Raising a lower bound a few pairs of Majorana operators at a time: one Al–H σ bond and one empty orbital of alane

Alane (AlH₃, SMILES [AlH3]). Bond lengths in Å: Al–H4 1.55. We keep 2 electrons in 3 localized RHF/6-31G orbitals, and freeze the other 14. Filled in the mean field: 1 = σ(Al–H4). Empty: 2 = p(Al), 3 = σ*(Al–H4).

Let a_p and b_p remove an up and a down electron from orbital p, and E_pq = a_p†a_q + b_p†b_q. Then H = Σ h_pq E_pq + ½ Σ (pq|rs) (E_pq E_rs − δ_qr E_ps) is defined by these rounded integrals, with h_pq = h_qp and (pq|rs) = (qp|rs) = (rs|pq). Any others are set to zero. That can drop small repulsion integrals. With that and the rounding, this H is only a model of the active space. Energies are in millihartree.
h11 = −1023, h22 = −484, h33 = −403, h13 = 112
(11|11) = 538, (11|22) = 277, (11|33) = 458, (22|22) = 312, (22|33) = 278, (33|33) = 428
(12|12) = 20, (13|13) = 115, (23|23) = 22
(11|13) = −112, (22|13) = 27, (33|13) = −93
(12|23) = 19

Number the spin orbitals so that c_p = a_p and c_(p+3) = b_p. Take the Majorana operators x_j = c_j† + c_j and w_j = c_j† − c_j, the second without its usual factor of i, to keep everything real. They all anticommute, and x_j† = x_j, w_j† = −w_j, x_j² = 1 and w_j² = −1. The occupation of spin orbital j is (1 − x_j w_j)/2. Then H is the average of this sum and its image under the exchange of up and down, j ↔ j + 3:
−656 + 86.5 x1w1 − 27 x1w3 + 27 w1x3 − 206 x2w2 − 478.5 x3w3 + 128.5 x1w1x2w2 + 171.5 x1w1x3w3 + 134.5 x1w1x4w4 − 56 x1w3x4w4 + 56 w1x3x4w4 + 138.5 x1w1x5w5 + 229 x1w1x6w6 + 4 x1x2w2w3 + 5 x1w2x4w5 − 10 x1w2w4x5 + 9.5 x1w2x5w6 − 9.5 x1w2w5x6 + 28.75 x1w3x4w6 − 57.5 x1w3w4x6 + 13.5 x1w3x5w5 − 46.5 x1w3x6w6 − 4 w1x2w2x3 + 5 w1x2w4x5 − 9.5 w1x2x5w6 + 9.5 w1x2w5x6 + 28.75 w1x3w4x6 − 13.5 w1x3x5w5 + 46.5 w1x3x6w6 + 128 x2w2x3w3 + 78 x2w2x5w5 + 139 x2w2x6w6 + 5.5 x2w3x5w6 − 11 x2w3w5x6 + 5.5 w2x3w5x6 + 107 x3w3x6w6

E₀ is the lowest energy of this finite-basis H for N↑ = 1 up and N↓ = 1 down electrons. ⟨H⟩ is linear in the moments, the expectation values of products of Majorana operators. As H is real, we can take the state to be real. Then products that are minus their own adjoint have moment zero, and so do those that change N↑ by an odd number. We also average the state over the exchange, so that images have the same moment. Minimizing ⟨H⟩ over all values of the moments that meet a chosen set of necessary conditions is a semidefinite program, and gives a lower bound (the moment or sum-of-squares hierarchy, or bootstrap).

The conditions that we impose are:
- Box bounds: every moment is within ±1.
- The square O†O has ⟨O†O⟩ ≥ 0 for every real combination O of the operators in a chosen basis, so that their moment matrix ⟨A†B⟩ is positive semidefinite. The basis can hold 1 and any product of two Majorana operators. The matrix has two blocks: mixed, for those that change N↑ by one, and same-spin, for the others. A moment enters the program when it first appears in H or in a condition, so a larger basis can bring new unknowns. So we test a candidate on the known part of its matrix, leaving out the operators whose products with it are new moments.
- Sum rules: ⟨(2N↑ − 2)P⟩ = ⟨(2N↓ − 2)P⟩ = 0 for every operator P that the basis can hold, where 2N↑ = 3 − x1w1 − x2w2 − x3w3 and 2N↓ = 3 − x4w4 − x5w5 − x6w6.

This H is small enough to diagonalize, so we do that first. To make a trial state, we take the main kets of the exact lowest state, and optimize and round their amplitudes. This trial state, which we don't normalize, gives an upper bound. Its kets give the occupations of the spin orbitals, whose creators stand in that order.
ψ = 50|100100⟩ − 5|001001⟩ − |010010⟩
Its energy is U ≈ −1519.947, and its correlation energy, counted from its first ket, is 11.9. By the gap we mean U minus the lower bound, and by a gain or loss a rise or fall of the lower bound. We also use E₀ to judge our progress and decide when to stop.

We start with these operators in the basis:
Block same-spin: 1, x1w1, x2w2, x3w3, x4w4, x5w5, x6w6
The bound is then −1981.

At each step we look for single operators or small groups that would rule out the current minimizer, and shortlist them, mainly by cheap estimates that use ψ. We try each candidate by solving again, and keep the one that raises the bound most per operator. Those that we show or work through are picked afterwards: the winner, and a sample that favours large gains and violations. Choices are made before rounding, and ties or very near ties are broken arbitrarily. Gains, losses and computed bounds follow from the rounded gaps, so a very small gain or loss shows as zero. Moments, matrix entries, weights and other diagnostics are each rounded from unrounded values, so they can disagree in the last digits, or show as zero when small. Numbers are computed in floating point unless they are called proved. Proved bounds are rounded outwards, and the windows between them come from the printed numbers, as do percentages. By the minimizer we mean the optimal moments, taken near their analytic centre if they aren't unique.

The dual solution is a certificate: it writes ⟨H⟩ as the bound plus nonnegative terms, such as weighted squares. A term's slack is its value in ψ, so the slacks add up to the gap and show where the bound, or ψ, falls short. In a tight certificate, an operator's square can therefore have a large weight only if the operator nearly annihilates ψ. A certificate's split into squares isn't unique, so squares that we quote in different places can come from different splits.

Step 1. The gap is 461. We try 22 candidates, and show 10.
Terms with most slack, taking at most one from each block: 58(1 − ⟨x1w3w4x6⟩) has 46; 36(1 + ⟨x1w3x5w5⟩) has 36.
(a) The minimizer has ⟨x1w2w5x6⟩ = 1 (0.00 in ψ; coefficient −9.5 in ⟨H⟩, counting every term with this moment) and ⟨x2w2⟩ = 1. For O = w2w5 + 0.7 x1x6 − 0.7 x2w5,
⟨O†O⟩ = 1.98 − 1.4⟨x1w2w5x6⟩ − 1.4⟨x2w2⟩ = 1.98 − 1.40 − 1.40 = −0.82, against 0.58 in ψ.
Adding x1x6, x2w5 and w2w5 would constrain ⟨x1w2w5x6⟩, whose box-bound term has slack 10. They gain 9.
(b) The minimizer has ⟨x2w3w5x6⟩ = 1 (0.00 in ψ; coefficient −11 in ⟨H⟩) and ⟨x3w3⟩ = 1. For O = x3w6 + 0.7 w2x5 − 0.7 w3w6,
⟨O†O⟩ = 1.98 − 1.4⟨x2w3w5x6⟩ − 1.4⟨x3w3⟩ = 1.98 − 1.40 − 1.40 = −0.82, against 0.61 in ψ.
Adding w2x5, x3w6 and w3w6 would constrain ⟨x2w3w5x6⟩ and ⟨x3w3⟩, whose box-bound terms have slack 11 + 2 = 13. They gain 11.
Gains from other candidates: x1x3 → 121; x1w3 → 196; x4w6 → 196; w4x6 → 196; w1x5, w2w6 and x3x5 → 11; x2w5, x3x6 and w3x6 → 11; x2x6, x2w6 and w3w5 → 11; w2x5, x3x6 and x3w6 → 11.
We keep x1w3.

Step 2. The gap is 265.4. We try 22 candidates, and show 10.
Terms with most slack: 60(1 − ⟨w1x3x5w5⟩) has 60; 58(1 − ⟨x1w3w4x6⟩) has 46.
(a) The minimizer has ⟨w1x3x4w4⟩ = −1 (0.00 in ψ; coefficient 56 in ⟨H⟩), ⟨x1w3w4x6⟩ = 1 (0.20 in ψ; coefficient −57.5 in ⟨H⟩), ⟨x1w1⟩ = −0.96, ⟨x1w3⟩ = 0.12 and ⟨w1x3⟩ = −0.12. For O = x1w1 + w4x6 − 0.6 x1w3 + 0.7,
⟨O†O⟩ = 2.85 + 2⟨w1x3x4w4⟩ + 1.4⟨x1w1⟩ − 1.2⟨x1w3w4x6⟩ + 1.4⟨w1x3⟩ − 0.84⟨x1w3⟩ = 2.85 − 2.00 − 1.34 − 1.20 − 0.17 − 0.10 = −1.96, against 1.2 in ψ.
Adding w4x6 would constrain ⟨w1x3x5w5⟩, ⟨x1w3w4x6⟩ and ⟨w1x3x4w4⟩, whose box-bound terms have slack 60 + 46 + 10 = 116. It gains 82.1.
(b) The minimizer has ⟨w1x3x5w5⟩ = 1 (0.00 in ψ; coefficient −13.5 in ⟨H⟩) and ⟨x2w2⟩ = 0.97. For O = x5w5 − 0.7 w1x3 − 0.7,
⟨O†O⟩ = 1.98 − 1.4⟨w1x3x5w5⟩ − 1.4⟨x2w2⟩ + 0.98⟨w1x3⟩ = 1.98 − 1.40 − 1.36 − 0.12 = −0.90, against 0.58 in ψ.
Adding w1x3 would constrain ⟨w1x3x5w5⟩ and ⟨w1x3x4w4⟩, whose box-bound terms have slack 60 + 10 = 70. It gains 50.2.
Gains from other candidates: x2w3, w2x3 and x5w6 → 10.5; x2w3, x5w6 and w5x6 → 10.5; w2x3, w2w3 and x5w6 → 9.6; w2x3, x5w6 and w5x6 → 10.5; x4x6 and x4w6 → 36.8; x4x6, x4w6 and w4w6 → 36.8; x4w6 and w4w6 → 34.9; x2x6, x2w6 and w3w5 → 9.6.
We keep w4x6. The new certificate has w4x6 in the square of x4w4 + x1w1 + 0.96 x6w6 + 0.83 w4x6 − 0.83 x1w3 + …, with weight 42, and its cross terms with w4x6 supply all of the coefficient −57.5 of ⟨x1w3w4x6⟩ in ⟨H⟩.

Step 3. The gap is 183.3. We try 22 candidates, and show 11.
(a) The minimizer has ⟨x2w3w5x6⟩ = 1 (0.00 in ψ; coefficient −11 in ⟨H⟩) and ⟨x3w3⟩ = 1.00. For O = w2w6 − 0.7 w2x6 + 0.7 x3x5,
⟨O†O⟩ = 1.98 − 1.4⟨x3w3⟩ − 1.4⟨x2w3w5x6⟩ = 1.98 − 1.40 − 1.40 = −0.82, against 0.61 in ψ.
Adding w2x6, w2w6 and x3x5 would constrain ⟨x2w3w5x6⟩, whose box-bound term has slack 11. They gain 10.6.
(b) The minimizer has ⟨x1w3w4x6⟩ = 1.00 (0.20 in ψ; coefficient −57.5 in ⟨H⟩). For O = x1w3 − 0.7 x1x3 − 0.7 w4x6,
⟨O†O⟩ = 1.98 − 1.4⟨x3w3⟩ − 1.4⟨x1w3w4x6⟩ = 1.98 − 1.40 − 1.40 = −0.82, against 0.33 in ψ.
Adding x1x3 gains 48.6.
Gains from other candidates: x1x3, w1x3 and x4w6 → 102.6; w1x2, w1w2 and w4x5 → 4.9; w1w3 → 40.9; x4x6 → 40.9; x4x6, x4w6 and w4w6 → 79.3; w4w6 → 48.6; x2x6, x3w5 and w3w5 → 10.6; w2x5, x3x6 and x3w6 → 10.6; w2w6, x3x5 and w3x5 → 10.6.
We keep x1x3. To see why x1x3 and x1w3 go together, note that x1x3|100100⟩ = x1w3|100100⟩. So this ket of ψ is annihilated by x1x3 − x1w3. Its square averages to 0.040 in ψ, against 1.0 for x1x3 alone. The new certificate has x1x3 in the square of x1x3 − x1w3 + 0.93 x3w3 + 0.59 x1w1 + …, with weight 191.

Step 4. The gap is 134.7. We try 22 candidates, and show 9.
Terms with most slack: 29(1 + ⟨x1w3x4w6⟩) has 23; 29(1 + ⟨w1x3w4x6⟩) has 23; 11(1 − ⟨x2w3w5x6⟩) has 11.
(a) The minimizer has ⟨w1x3w4x6⟩ = −1 (−0.20 in ψ; coefficient 28.75 in ⟨H⟩), ⟨x1w1x3w3⟩ = −0.96 and ⟨x1w3w4x6⟩ = 0.00. For O = w1x3 + 0.7 x1w3 + 0.7 w4x6,
⟨O†O⟩ = 1.98 + 1.4⟨x1w1x3w3⟩ + 1.4⟨w1x3w4x6⟩ + 0.98⟨x1w3w4x6⟩ = 1.98 − 1.34 − 1.40 + 0.00 = −0.76, against 0.50 in ψ.
Adding w1x3 would constrain ⟨w1x3w4x6⟩, whose box-bound term has slack 23. It gains 30.7.
(b) The minimizer has ⟨x1w3x4w6⟩ = −1 (−0.20 in ψ; coefficient 28.75 in ⟨H⟩) and ⟨x3w3⟩ = 1.00. For O = x1w3 − 0.7 x1x3 + 0.7 x4w6,
⟨O†O⟩ = 1.98 − 1.4⟨x3w3⟩ + 1.4⟨x1w3x4w6⟩ = 1.98 − 1.40 − 1.40 = −0.82, against 0.33 in ψ.
Adding x4w6 would constrain ⟨x1w3x4w6⟩, whose box-bound term has slack 23. It gains 30.7.
Gains from other candidates: x4x6 → 5.9; w4w6 → 5.9; x1x6, x1w6 and w2x5 → 9.3; x2w5, w3x6 and w3w6 → 10.8; x2x6, x2w6 and w3w5 → 10.8; x2w6, w2w6 and x3x5 → 7.9; w2x6, w2w6 and x3x5 → 10.8.
We keep w1x3. Note that w1x3|100100⟩ = −x1x3|100100⟩. So this ket of ψ is annihilated by w1x3 + x1x3. Its square averages to 0.041 in ψ, against 1.0 for w1x3 alone. The new certificate has w1x3 in the square of x1x3 − 0.58 x1w3 + 0.43 w1x3 + 0.17 w4x6 + …, with weight 199, and its cross terms with w1x3 supply all of the coefficient 28.75 of ⟨w1x3w4x6⟩ in ⟨H⟩.

Step 5. The gap is 104.0. We try 22 candidates, and show 10.
(a) The minimizer has ⟨x1w3x4w6⟩ = −1 (−0.20 in ψ; coefficient 28.75 in ⟨H⟩) and ⟨x3w3⟩ = 0.99. For O = x1w3 − 0.7 x1x3 + 0.7 x4w6,
⟨O†O⟩ = 1.98 − 1.4⟨x3w3⟩ + 1.4⟨x1w3x4w6⟩ = 1.98 − 1.39 − 1.40 = −0.81, against 0.33 in ψ.
Adding x4w6 would constrain ⟨x1w3x4w6⟩, whose box-bound term has slack 23. It gains 23.3.
(b) The minimizer has ⟨x2w3w5x6⟩ = 1 (0.00 in ψ; coefficient −11 in ⟨H⟩). For O = x2x6 − 0.7 x2w6 + 0.7 w3w5,
⟨O†O⟩ = 1.98 − 1.4⟨x3w3⟩ − 1.4⟨x2w3w5x6⟩ = 1.98 − 1.39 − 1.40 = −0.81, against 0.61 in ψ.
Adding x2x6, x2w6 and w3w5 would constrain ⟨x2w3w5x6⟩, whose box-bound term has slack 11. They gain 9.1.
Gains from other candidates: x1w2, x5w6 and w5x6 → 17.4; x2w3, x5w6 and w5x6 → 10.9; x2x5, x2w5 and w3x6 → 10.2; x2x5, w2x5 and x3w6 → 10.2; x2x6, w3x5 and w3w5 → 10.2; x2w6, w2w6 and x3x5 → 10.2; w2x5, w2w5 and x3w6 → 10.2; w2x6, w2w6 and x3x5 → 9.1.
We keep x4w6. Note that x4w6|100100⟩ = −w4x6|100100⟩. So this ket of ψ is annihilated by x4w6 + w4x6. Its square averages to 0.002 in ψ, against 1.0 for x4w6 alone. The new certificate has x4w6 in the square of x1w3 + 0.96 x4w6 + 0.84 w4x6 − 0.52 x1x3 + …, with weight 15, and its cross terms with x4w6 supply all of the coefficient 28.75 of ⟨x1w3x4w6⟩ in ⟨H⟩.

In tables, O combines the new operators, and perhaps some already in the basis, so that its square has a negative average at the minimizer.

Step 6. The gap is 80.7. We try 22 candidates, and show 7.
Terms with most slack: 11(1 − ⟨x2w3w5x6⟩) has 11; 10(1 − ⟨x1w2w4x5⟩) has 10; 10(1 + ⟨x1w2x5w6⟩) has 10.
The off-diagonal moments that lower the minimizer's energy most, relative to ψ, are ⟨x2w3w5x6⟩ = 1 (0.00 in ψ; coefficient −11 in ⟨H⟩), ⟨x1w2w4x5⟩ = 1 (0.04 in ψ; coefficient −10 in ⟨H⟩) and ⟨x1w2x5w6⟩ = −1 (0.00 in ψ; coefficient 9.5 in ⟨H⟩).
add | O | ⟨O†O⟩ | in ψ | gain
x2w3, w2x3, x4w5 | x2w3 − w2x3 + x4w5 | −3.0 | 1.0 | 16.8
x2w3, w2x3, w4x5 | x2w3 − w2x3 − w4x5 | −3.0 | 1.0 | 16.8
x2w3, w2w3, w5x6 | x2w3 − 0.7 w2w3 − 0.7 w5x6 | −0.82 | 0.59 | 10.4
x2w5, w2w5, w3x6 | x2w5 − 0.7 w2w5 + 0.7 w3x6 | −0.82 | 0.59 | 10.4
x2x6, w3x5, w3w5 | w3w5 + 0.7 x2x6 − 0.7 w3x5 | −0.82 | 0.59 | 10.4
w2x5, w2w5, x3w6 | w2x5 − 0.7 w2w5 + 0.7 x3w6 | −0.82 | 0.59 | 10.4
w2w6, x3x5, x3w5 | x3x5 + 0.7 w2w6 − 0.7 x3w5 | −0.82 | 0.59 | 10.4
We keep x2w3, w2x3 and x4w5. Note that x2w3|100100⟩ = w2x3|100100⟩. So this ket of ψ is annihilated by x2w3 − w2x3. Its square averages to 0.041 in ψ, against 1.0 for x2w3 alone. The new certificate has x2w3 in the square of x2w3 − w2x3 + 0.24 x4w5, with weight 20, and its cross terms with x2w3 supply all of the coefficient 9.5 of ⟨x1w2x5w6⟩ in ⟨H⟩.

Step 7. The gap is 63.9. We try 22 candidates, and show 7.
(a) The minimizer has ⟨x2w3x5w6⟩ = −1 (0.00 in ψ; coefficient 5.5 in ⟨H⟩), ⟨x2w3w5x6⟩ = 1 (0.00 in ψ; coefficient −11 in ⟨H⟩), ⟨w1x2x5w6⟩ = 1 (0.00 in ψ; coefficient −9.5 in ⟨H⟩), ⟨w1x2w5x6⟩ = −1 and ⟨x2w2x3w3⟩ = 0.97. For O = x5w6 − w5x6 − 0.8 w1x2 + 0.8 x2w3,
⟨O†O⟩ = 3.28 − 2⟨x2w2x3w3⟩ − 1.6⟨w1x2x5w6⟩ + 1.6⟨x2w3x5w6⟩ + 1.6⟨w1x2w5x6⟩ − 1.6⟨x2w3w5x6⟩ = 3.28 − 1.94 − 1.60 − 1.60 − 1.60 − 1.60 = −5.06, against 1.3 in ψ.
Adding w1x2, x5w6 and w5x6 would bring in the new moments ⟨x1w3w4x5⟩ and ⟨w1x3w4x5⟩, and constrain ⟨x2w3w5x6⟩, ⟨x1w2w4x5⟩, ⟨w1x2x5w6⟩, ⟨w1x2w5x6⟩ and 2 more, whose box-bound terms have slack 11 + 10 + 10 + 10 + 11 = 52. They gain 42.3, and separately they gain 1.9, 10.8 and 10.8.
(b) For O = x2w3 − w2x3 − w4x5,
⟨O†O⟩ = 3 − 2⟨x2w2x3w3⟩ − 2⟨w1x2x5w6⟩ + 2⟨w1x2w5x6⟩ = 3.00 − 1.94 − 2.00 − 2.00 = −2.94, against 1.0 in ψ.
Adding w4x5 would bring in the new moments ⟨x1w3w4x5⟩ and ⟨w1x3w4x5⟩, and constrain ⟨w1x2x5w6⟩ and ⟨w1x2w5x6⟩, whose box-bound terms have slack 10 + 10 = 20. It gains 16.7.
Gains from other candidates: w1x2, w4x5 and w5x6 → 31.4; x4x5 → 2.2; w5x6 → 10.8; x2x5, x2w5 and w3x6 → 10.1; x2x6, w3x5 and w3w5 → 10.1.
We keep w4x5.

Step 8. The gap is 47.2. We try 22 candidates, and show 8.
(a) The minimizer has ⟨x2w3w5x6⟩ = 1 (0.00 in ψ; coefficient −11 in ⟨H⟩), ⟨x2w3x5w6⟩ = −1 (0.00 in ψ; coefficient 5.5 in ⟨H⟩), ⟨w2x3w5x6⟩ = −1 (0.00 in ψ; coefficient 5.5 in ⟨H⟩) and ⟨x2w2x3w3⟩ = 0.97. For O = x2w3 − w2x3 + x5w6 − w5x6,
⟨O†O⟩ = 4 − 4⟨x2w2x3w3⟩ + 2⟨x2w3x5w6⟩ − 4⟨x2w3w5x6⟩ + 2⟨w2x3w5x6⟩ = 4.00 − 3.88 − 2.00 − 4.00 − 2.00 = −7.88, against 0.11 in ψ.
Adding x5w6 and w5x6 would constrain ⟨x2w3w5x6⟩, ⟨x2w3x5w6⟩ and ⟨w2x3w5x6⟩, whose box-bound terms have slack 11.0 + 5.5 + 5.5 = 22.0. They gain 22.0, and separately they gain 10.8 and 10.8.
(b) The minimizer has ⟨x2w2⟩ = 1. For O = w3w5 + 0.7 x2x6 − 0.7 w3x5,
⟨O†O⟩ = 1.98 − 1.4⟨x2w3w5x6⟩ − 1.4⟨x2w2⟩ = 1.98 − 1.40 − 1.40 = −0.82, against 0.59 in ψ.
Adding x2x6, w3x5 and w3w5 would constrain ⟨x2w3w5x6⟩, whose box-bound term has slack 11.0. They gain 9.6.
Gains from other candidates: x1x2, x1w2 and w1x2 → 19.2; x1w2, w1x2 and x4x5 → 21.9; x1w2, w1x2 and w4w5 → 21.9; x4x5 → 4.0; x5w6 → 10.8; w5x6 → 10.8.
We keep x5w6 and w5x6.

Step 9. The gap is 25.20. We try 23 candidates, and show 9.
Terms with most slack: 10(1 − ⟨x1w2w4x5⟩) has 10; 5.0(1 + ⟨x1w2x4w5⟩) has 5.
(a) The minimizer has ⟨x1w2x4w5⟩ = −1 (−0.04 in ψ; coefficient 5 in ⟨H⟩) and ⟨x2w2⟩ = 1. For O = x1w2 − 0.7 x1x2 + 0.7 x4w5,
⟨O†O⟩ = 1.98 − 1.4⟨x2w2⟩ + 1.4⟨x1w2x4w5⟩ = 1.98 − 1.40 − 1.40 = −0.82, against 0.53 in ψ.
Adding x1x2 and x1w2 would constrain ⟨x1w2w4x5⟩ and ⟨x1w2x4w5⟩, whose box-bound terms have slack 9.6 + 4.8 = 14.4. They gain 17.65, and separately they gain 0.00 and 3.89.
(b) The minimizer has ⟨x1w2w4x5⟩ = 1 (0.04 in ψ; coefficient −10 in ⟨H⟩), ⟨x1w1⟩ = −0.97 and ⟨x1w1x2w2⟩ = −0.97. For O = w1w2 + x4w5 + 0.8 x1w2 − 0.8 w1x2,
⟨O†O⟩ = 3.28 + 1.6⟨x1w1⟩ − 1.6⟨x2w2⟩ + 1.6⟨x1w2x4w5⟩ − 1.6⟨x1w2w4x5⟩ − 1.28⟨x1w1x2w2⟩ = 3.28 − 1.55 − 1.60 − 1.60 − 1.60 + 1.24 = −1.83, against 1.2 in ψ.
Adding x1w2, w1x2 and w1w2 would constrain ⟨x1w2w4x5⟩, ⟨x1w2x4w5⟩ and ⟨w1x2w4x5⟩, whose box-bound terms have slack 9.6 + 4.8 + 4.8 = 19.2. They gain 21.88, and separately they gain 3.89, 3.89 and 0.00.
Gains from other candidates: x1x2 and w1x2 → 15.32; x1w2, w1x2 and w4w5 → 21.88; x1w2 and w1w2 → 15.32; x1w2, x4x5 and w4w5 → 17.95; w1x2 → 3.89; w1x2 and w1w2 → 17.65; x1x5, x1w5 and w2w4 → 8.75.
We keep x1x2 and x1w2. Note that x1x2|100100⟩ = x1w2|100100⟩. So this ket of ψ is annihilated by x1x2 − x1w2. Its square averages to 0.002 in ψ, against 1.0 for x1x2 alone. The new certificate has x1x2 in the square of x1w2 − 0.99 x1x2 + 0.18 x5w6 − 0.18 w5x6 + …, with weight 46.

Step 10. The gap is 7.55. We try 22 candidates, and show 6.
Off the diagonal, the energy is lowered most by ⟨w1x2w4x5⟩ = −1 (−0.04 in ψ; coefficient 5 in ⟨H⟩), ⟨w1x3w4x6⟩ = −0.25 (−0.20 in ψ; coefficient 28.75 in ⟨H⟩) and ⟨x1w3w4x6⟩ = 0.221 (0.198 in ψ; coefficient −57.5 in ⟨H⟩).
add | O | ⟨O†O⟩ | in ψ | gain
w1x2 | w1x2 + 0.7 x1x2 + 0.7 w4x5 | −0.77 | 0.55 | 4.23
x1w4, w1w4, x2x5 | w1w4 + 0.7 x1w4 + 0.7 x2x5 | −0.77 | 0.55 | 3.57
w1w4, x2x5, x2w5 | x2x5 + 0.7 w1w4 − 0.7 x2w5 | −0.80 | 0.53 | 4.06
w1w4, x2x5, w2x5 | x2x5 + 0.7 w1w4 − 0.7 w2x5 | −0.80 | 0.53 | 4.06
w1x5, w1w5, x2w4 | w1x5 − 0.7 w1w5 + 0.7 x2w4 | −0.80 | 0.53 | 4.06
w1x5, x2x4, x2w4 | x2w4 + 0.7 w1x5 + 0.7 x2x4 | −0.77 | 0.55 | 3.57
We keep w1x2. The new certificate has w1x2 in the square of x1x2 − 0.71 x1w2 + 0.32 w4x5 + 0.32 w1x2 + …, with weight 24, and its cross terms with w1x2 supply all of the coefficient 5 of ⟨w1x2w4x5⟩ in ⟨H⟩.

Step 11. The gap is 3.32. We try 15 candidates, and show 6.
Terms with most slack: the square of x1x2 − 0.83 x1w2 + 0.2 w4x5 − 0.2 x2w3 + … with weight 45 has 1.6.
Off the diagonal, the energy is lowered most by ⟨x1w2w4x5⟩ = 0.20 (0.04 in ψ; coefficient −10 in ⟨H⟩), ⟨w1x3w4x6⟩ = −0.25 (−0.20 in ψ; coefficient 28.75 in ⟨H⟩) and ⟨x1w3w4x6⟩ = 0.216 (0.198 in ψ; coefficient −57.5 in ⟨H⟩).
add | O | ⟨O†O⟩ | in ψ | gain
w1w2 | w1x2 − w1w2 + 0.7 w4x5 + 0.4 x4w5 | −0.035 | 0.079 | 0.17
w1w3 | w1x3 − w1w3 + 0.7 w4x6 + 0.4 x4w6 | −0.031 | 0.011 | 0.61
w4w5 | w4x5 − w4w5 + 0.7 w1x2 + 0.4 x1w2 | −0.035 | 0.079 | 0.17
w4w6 | w4x6 − w4w6 + 0.7 w1x3 + 0.4 x1w3 | −0.031 | 0.011 | 0.61
x5x6, w5w6 | x2w3 − w2x3 + x5w6 − w5x6 + 0.1 x5x6 − 0.1 w5w6 | −0.00048 | 0.11 | 0.00
w1x6, w1w6, x3w4 | w1x6 − w1w6 + 0.3 x3w4 | −0.013 | 0.011 | 0.26
We keep w1w3. The new certificate has w1w3 in the square of w1x3 − 0.99 w1w3 − 0.32 x1x3 + 0.32 x1w3 + …, with weight 184.

Step 12. The gap is 2.712. We try 10 candidates, and show 8.
add | O | ⟨O†O⟩ | in ψ | gain
w1w2 | w1x2 − w1w2 + 0.6 w4x5 + 0.5 x4w5 | −0.038 | 0.016 | 0.197
x2x3 | w2x3 − 0.7 x5w6 + 0.7 w5x6 − 0.5 x2x3 − 0.5 x2w3 | −0.0062 | 0.048 | 0.001
w2w3 | x2w3 + 0.7 x5w6 − 0.7 w5x6 − 0.5 w2x3 − 0.5 w2w3 | −0.0062 | 0.048 | 0.001
w4w5 | w4x5 − w4w5 + 0.6 w1x2 + 0.5 x1w2 | −0.038 | 0.016 | 0.197
w5w6 | x5w6 + 0.7 x2w3 − 0.7 w2x3 − 0.5 w5x6 − 0.5 w5w6 | −0.0062 | 0.048 | 0.000
w1w4, x2x5, w2x5 | x2x5 − w2x5 + 0.2 w1w4 | −0.014 | 0.026 | 0.039
w1x5, w1w5, x2w4 | w1x5 − w1w5 + 0.2 x2w4 | −0.014 | 0.026 | 0.039
w1x5, x2w4, w2w4 | x2w4 − w2w4 + 0.2 w1x5 | −0.014 | 0.026 | 0.039
We keep w1w2.

Step 13. The gap is 2.515. We try 4 candidates.
Gains from some candidates: x2x3 → 0.001; w2w3 → 0.001; x5x6 → 0.001; w5w6 → 0.001.
A larger group can help where its members can't. So when progress is slow, we may also add many of a block's operators at once, and repeatedly drop those that the certificate needs least. Of the groups along the way that are small enough for one step (never over 14) and keep over 15% of the gain that the pruning starts with, we take the one that gains most per operator. Blocks that lack fewer than four operators are left out. A dash means that the operators added gain too little to be worth pruning, or that pruning left no such group.
block | missing operators | gain from all | group left by pruning | its gain | per operator
same-spin | 8 | 0.026 | – | – | –
mixed | 36 | 2.499 | x1x4, x1x5, x1w5, w1w4, w1x5, w1w5, x2x4, x2x5, x3x6, x3w6, w3x6 | 1.919 | 0.174
We keep x1x4, x1x5, x1w5, w1w4, w1x5, w1w5, x2x4, x2x5, x3x6, x3w6 and w3x6.

With 27 operators added, the bound is −1520.543 and the gap is 0.596. We stop here to keep the program small.

Gains from completing one block: same-spin → 0.348; mixed → 0.580.
Putting every allowed operator into the basis would leave a gap of 0.016.

A cheaper search takes the candidate with the highest score per operator at each step, without trying the others. Let −v be the lowest eigenvalue that the candidate's block would have at the minimizer, and s the average in ψ of that eigenvector's square. From the same start, each score picks up to 13 operators, and stops sooner if it finds no candidate that fits. These are its picks, and the gap after each:
By the violation v: x1w3 → 265.4; w4x6 → 183.3; x1x3 → 134.7; x4w6 → 104.0; w1x3 → 80.7; x2w3, w2x3 and x4w5 → 63.9; w4x5 → 47.2; x5w6 → 36.4; w5x6 → 25.20; x1x2 and x1w2 → 7.55.
By the relative violation v/(v + s): x1w3 → 265.4; x1x3 → 257.0; w1x3 → 183.1; x4w6 → 108.1; x4x6 → 104.0; w4x6 → 80.7; x1w2, x5w6 and w5x6 → 63.9; x1x2 → 61.7; w1x2 → 43.2; x2w3 → 32.4; w2x3 → 21.27.
By their product v²/(v + s): x1w3 → 265.4; w1x3 → 215.2; x1x3 → 183.1; x4w6 → 108.1; w4x6 → 80.7; x2w3, w2x3 and x4w5 → 63.9; x5w6 and w5x6 → 41.9; w4x5 → 25.20; x1x2 and x1w2 → 7.55.
The search above left 7.55 after 13 operators.

For a proof in whole numbers, we take the conditions that we chose, and leave out operators or split blocks wherever that loses little. We then search for whole numbers near their sum-of-squares certificate for 100⟨H⟩, by lattice reduction and simulated annealing, having found nothing good enough for 40⟨H⟩. Each Gram matrix Z below is given by its lower triangle. It is positive semidefinite, since in Gaussian elimination no pivot is negative, and a zero pivot has only zeros beside it, and so Σ Z_AB ⟨A†B⟩ ≥ 0.

x1w2: 13203
x1x2: −13201 13202
w1w2: −10604 10628 11137
w1x2: 10606 −10627 −11113 11092
x5w6: 438 −423 469 −454 299
w5x6: −438 423 −469 454 −299 299
x2w3: 406 −392 411 −397 275 −275 256
w2x3: −406 392 −411 397 −275 275 −256 256
x4w5: 250 −248 −95 97 42 −42 37 −37 11
w4x5: 40 −40 −107 107 −22 22 −21 21 0 5
Pivots: 13203, 3.0, 2402, 0, 10, 0, 0.85, 0, 1.3, 0.03

x1w3: 23978
x1x3: −23852 23756
w1x3: 12522 −12612 20441
w1w3: −12609 12723 −20334 20254
x4w4: −3475 3404 3475 −3397 2574
x6w6: −2843 2798 2972 −2893 2147 1811
x4w6: 1437 −1414 −1963 1914 −1258 −1062 658
w4x6: −912 891 −346 337 163 127 −37 80
x3w3: −490 467 416 −419 345 268 −157 28 66
Pivots: 23978, 29, 13074, 0.20, 49, 9.3, 29, 0.007, 0.14

x3x6: 8838
w3x6: −4449 2270
x3w6: −4205 2087 2030
w1w4: 1783 −887 −858 1657
x1x4: 0 −12 11 −1299 1301
x2x5: 0 0 0 143 −143 16
Pivots: 8838, 30, 0.16, 1291, 0.17, 0.11

w1w5: 9951
w1x5: −9241 8588
x1w5: 2978 −2768 941
x1x5: −2268 2115 −731 578
x2x4: 637 −591 189 −143 41
Pivots: 9951, 6.3, 49, 0, 0.13

Sum rules: (2N↑ − 2)(−66869 + 40597 x1w1 + 96 x1x3 − 1296 x1w3 + 1238 w1x3 − 10961 x2w2 − 2956 x3w3 − 16098 x4w4 − 1350 x4w6 + 1350 w4x6 − 7824 x5w5 − 6083 x6w6)
Subtract the averages of all these from 100⟨H⟩. For example, these coefficients of 100⟨H⟩ split as follows:
⟨x1w2x4w5⟩: 500 = 500 (same-spin)
⟨x1w2w4x5⟩: −1000 = 274 (same-spin) − 1274 (mixed)
⟨x1w3x4w6⟩: 2875 = 2874 (same-spin) + 1 (remainder)
⟨x1w3w4x6⟩: −5750 = −5750 (same-spin)
⟨w1x2w4x5⟩: 500 = 214 (same-spin) + 286 (mixed)
⟨w1x3w4x6⟩: 2875 = −692 (same-spin) + 3566 (mixed) + 1 (remainder)
⟨x2w3w5x6⟩: −1100 = −1100 (same-spin)
The remainder is −151640 − 112⟨x2w2⟩ + 18⟨x1w1x2w2⟩ + 81⟨x1w1x3w3⟩ − 50⟨x1w1x4w4⟩ + 29⟨x1w1x6w6⟩ + ⟨x1w3x4w6⟩ + ⟨w1x3w4x6⟩ − 7⟨x2w2x3w3⟩ − 24⟨x2w2x5w5⟩ − 7⟨x2w2x6w6⟩ − 93⟨x3w3x6w6⟩, which by the box bounds is at least −152063.
So E₀ ≥ −152063/100. The computed bound was −1520.543, so this shorter proof gives up 0.087.

With the trial state, we have proved −1520.630 ≤ E₀ ≤ −1519.946, a window of 0.684, or 5.7% of ψ's correlation energy. Our earlier diagonalization gave E₀ ≈ −1519.963, so the lower bound is off by 0.667 and the upper by 0.017.